Two-sided bounds on the π ionization energies of 1,2,4-triazine

1,2,4-Triazine, C₃H₃N₃, is the planar ring N–N–CH–N–CH–CH, numbered 1 to 6 in that order. The ring atoms lie on a circle in the yz plane, with z pointing from its centre to N1 and numbers increasing from +z towards +y, and outside bonds are radial. It has N1–N2 = 1.33, N2–C3 = 1.33, C3–N4 = 1.33, N4–C5 = 1.32, C5–C6 = 1.41, C6–N1 = 1.33 and C–H = 1.09 Å. Ĥ is the Coulomb Hamiltonian of 6 π electrons (36 more are frozen) in 6 orbitals: π₁² π₂² π₃² of Hartree–Fock (RHF) in cc-pVDZ, and the 3 virtual π combinations closest to the STO-3G space. Its rounded integrals define a finite-basis problem, not the continuum one. Energies are in eV, with totals counted from E(RHF) = −278.658 Eh. The Fock levels are π₁ −16.48 (21% on N2), π₂ −12.31 (38% on N4), π₃ −10.87 (33% on C6), π₄ 4.15 (30% on N1), π₅ 5.09 (37% on C3) and π₆ 10.92 (20% on C5). Percentages are uncertified weights of orbitals on atoms and, below, of vectors in excitations i → a of the RHF determinant (only the largest are listed).

ψ is the lowest of 175 ¹A′ states (in Cs). Bound the vertical ionization energies I₁ ≤ I₂ ≤ …, counted within each symmetry, to ²A″ states of C₃H₃N₃⁺ in the same orbitals, with trial spaces of up to n + 1 holes and n particles (1h, 2h1p, …) and sharp floors under higher levels. Bounds are rounded outwards. Widths are taken from the printed bounds; other table entries, intermediate steps and diagnostics use unrounded values.

As exceptions, the intervals for I + ε and comparisons between bounds come from the printed numbers. In the tables, the Ritz value θ₁ is an upper bound, and so is rounded up.

A converged Temple bound fixes ψ's energy at −2.2258. Counted from there, Ritz values θ_j are upper bounds on I_j. Let W be the Gram matrix of their residuals, with W₁₁ = σ₁². Let β_m be level m + 1, rounded down after an untimed diagonalization and proved by a Cholesky factorization, so that I_(m+1) ≥ β_m. If θ_m < β_m, the eigenvalues of the m×m matrix θ_j δ_jk − W_jk/√((β_m − θ_j)(β_m − θ_k)) are lower bounds on I₁ to I_m (Lehmann; Temple for m = 1).

²A″ has 210 states, beginning with 90% π₃ hole, 88% π₂ hole, 67% π₁ hole and 49% π₃² → π₅, and β₁ = 12.25, β₂ = 15.00 and β₃ = 17.80. The bare π₃ hole has θ = 10.867 + 2.226, and 25% of its variance is from 2h1p terms; its largest part is 17% π₁ π₂ π₃ → π₄ π₆. At 3h2p, θ₁ = 11.183, θ₂ = 12.358, W₁₁ = 3.073, W₂₂ = 3.861 and |W₁₂| = 0.1534. Temple gives I₁ ≥ 11.183 − 3.073/(12.25 − 11.183) ≈ 8.30. For m = 2 the diagonal is 11.183 − 3.073/3.817 = 10.38 and 12.358 − 3.861/2.642 = 10.90, and the coupling 0.1534/√(3.817×2.642) = 0.0483, so I₁ ≥ 10.37 and I₂ ≥ 10.90.
space | size | ms | θ₁ | σ₁ | I₁ ≥ (m = 1) | I₁ ≥ (m = 2) | I₁ ≥ (m = 3) | I₂ without β₁ | I₃ without β₂
1h | 3 | 0.9 | 13.10 | 6.38 | – | −80.78 | – | [−8.27, 14.54] | ≤ 18.71
2h1p | 30 | 1 | 12.39 | 5.48 | – | −5.34 | −8.20 | [6.83, 13.48] | [6.86, 16.53]
3h2p | 105 | 2 | 11.19 | 1.75 | 8.30 | 10.37 | 10.71 | [11.64, 12.36] | [13.35, 15.14]
4h3p | 180 | 3 | 11.14 | 1.07 | 10.11 | 10.83 | 10.95 | [12.07, 12.28] | [14.54, 15.04]
5h4p | 207 | 4 | 11.1071 | 0.0621 | 11.1036 | 11.1060 | 11.1064 | [12.2541, 12.2557] | [15.0015, 15.0041]
At 3h2p, m = 3 is 6.0 times as tight as Temple.

The best bounds, including those from β, compare with Koopmans' theorem (ε is the Fock level, as rounded) as follows, for the distinct tabulated levels enclosed to within 2 eV:
state | largest part | I | width/I | Koopmans' −ε | I + ε
1 ²A″ | 90% π₃ hole | [11.1064, 11.1071] | 0.0063% | 10.87 | [0.2364, 0.2371]
2 ²A″ | 88% π₂ hole | [12.2541, 12.2557] | 0.013% | 12.31 | [−0.0559, −0.0543]
3 ²A″ | 67% π₁ hole | [15.0015, 15.0041] | 0.017% | 16.48 | [−1.4785, −1.4759]